Completing the square for H₉⁸⁺ as a centred square prism

Nucleus 1 (charge 1) is at (0,0,0); nuclei 2–5 (charge 1) are at height z = 1.6, 1.4 from the z axis, at azimuths 0°, 90°, 180° and 270°; nuclei 6–9 (charge 1) are at height z = −1.6, 1.4 from the z axis, at azimuths 0°, 90°, 180° and 270°. They are held fixed. An electron in ℝ³, at distances r₁, …, r₉ from them, has H = −½Δ − 1/r₁ − … − 1/r₉ in atomic units. We bound its ground energy E from below by an inequality that holds point by point.

Bounds are rounded outwards (lower ones down, upper ones up). Gaps, and the percentages of them closed, come from the printed numbers.

For any real vector field F, ‖∇ψ + Fψ‖² ≥ 0 shows that E is at least the infimum of W = V + ½div F − ½|F|², V being H's potential. With unit vectors uᵢ pointing away from the nuclei, div uᵢ = 2/rᵢ. So F = u₁ + u₂ + u₃ + u₄ + u₅ + u₆ + u₇ + u₈ + u₉ cancels V exactly, but reaches |F| = 9 far away and proves only E ≥ −40.5.

The point group D₄h makes the sites within {2–9} equivalent. The distances are
site | to 1 | to 2–9
1 | – | 2.13 (×8)
2 | 2.13 | 1.98 (×2), 2.8, 3.2, 3.76 (×2), 4.25

Keep those cusps but let F = Σ fᵢuᵢ weaken with tᵢ = rᵢ/(rᵢ + 2.5). Then V + ½div F = Σ [(fᵢ − Zᵢ)/rᵢ + ½uᵢ·∇fᵢ], Zᵢ being the charges. Tuning the coefficients, and then searching among round ones nearby, gives
f₁ = 1 − 0.5t₁ + 0.5t₁² + 2t₁(t₂+t₃+t₄+t₅+t₆+t₇+t₈+t₉),
f₂ = 1 − 2.5t₂ − 2.5t₂² + 0.5t₂t₁ + 0.5t₂t₄ − t₂t₆ + 2t₂t₈,
and the others by symmetry. Far away every t is 1, so Σ fᵢ = 17 + 8×(−2) = 1 and W = −0.5. At some nearer points, in floating point, with W from the two rounded columns before it:
point | all tᵢ | all fᵢ | V + ½div F | ½F² | W
midway 2–3 | 0.43 0.28 0.28 0.47 0.47 0.57 0.57 0.61 0.61 | 4.20 0.40 0.40 −0.31 −0.31 −0.58 −0.58 −1.08 −1.08 | −3.803 | 0.390 | −4.193
midway 1–2 | 0.30 0.30 0.41 0.47 0.41 0.50 0.53 0.56 0.53 | 3.12 0.33 −0.09 −0.39 −0.09 −0.34 −0.61 −0.89 −0.61 | −4.051 | 0.230 | −4.281
midway 2–4 | 0.39 0.36 0.36 0.36 0.36 0.58 0.58 0.58 0.58 | 3.82 0.12 0.12 0.12 0.12 −0.81 −0.81 −0.81 −0.81 | −4.140 | 0.353 | −4.493
midway 2–6 | 0.36 0.39 0.50 0.56 0.50 0.39 0.50 0.56 0.50 | 3.70 0.11 −0.43 −0.87 −0.43 0.11 −0.43 −0.87 −0.43 | −3.509 | 0.794 | −4.303
midway 2–7 | 0.28 0.43 0.43 0.52 0.52 0.43 0.43 0.52 0.52 | 3.06 −0.10 −0.10 −0.62 −0.62 −0.10 −0.10 −0.62 −0.62 | −3.717 | 0.776 | −4.493
At a nucleus W stays finite, but can depend on the direction of approach: −3.81 at 1 and −4.15 ± 0.21 at 2. The lowest value that a search finds is −4.496, at the distances 0.91, 2.7, 1.9, 1.9, 2.7, 2.7, 1.9, 1.9, 2.7 from the nuclei. Points prove nothing between them, so interval arithmetic covers space, up to symmetry, with about 50000 boxes, and proves W ≥ −4.5 in all of them and beyond. Hence E ≥ −4.5.

W is concave in the coefficients, so tuning them is a convex problem. The proved floors below come from unrounded coefficients, tuned with a penalty on their size and a margin far away to spare boxes; the last column is the optimum without those, on sample points and uncertified. If ten million boxes give no proof, the penalty is raised, and the table counts only the last try. Gaps are measured from the top of −4.2565 ≤ E ≤ −4.2545, which 18 Sturmian shells give in 4.1 s.
terms in fᵢ | coefficients | E ≥ | gap/(−E) | boxes | time | optimum
tᵢ | 2 | −5.83 | 37% | 2000 | 0.4 s | −5.76
up to tᵢ² | 4 | −5.37 | 26% | 20000 | 0.7 s | −5.34
up to tᵢ⁴ | 8 | −4.55 | 6.9% | 40000 | 1.0 s | −4.50
up to tᵢ², tᵢtⱼ | 11 | −4.36 | 2.5% | 3000000 | 34 s | −4.31
up to tᵢ³, tᵢtⱼ | 13 | −4.327 | 1.7% | 4000000 | 46 s | −4.302
up to tᵢ⁴, tᵢtⱼ, tᵢ²tⱼ, tᵢtⱼ² | 29 | −4.279 | 0.58% | 3000000 | 39 s | −4.263

From the optimum −5.34, two more powers of tᵢ close 77% of the gap, and the products tᵢtⱼ instead close 95%. In the second row, 89% of the optimum's Lagrange multipliers sit within 0.125 of {2–9}, where W swings over −4.63 ± 0.71 with the direction. With the products that swing is ± 0.15. Leaving out one product and its symmetric partners lowers the optimum −4.31 to −4.35 for t₁t₂ (2.13 apart), −4.35 for t₂t₄ (2.8 apart), −4.34 for t₂t₃ (1.98 apart), −4.33 for t₂t₆ (3.2 apart) and −4.33 for t₂t₇ (3.76 apart), but widens the fourth row's optimal gap by under a fifth for t₂t₈ (4.25 apart).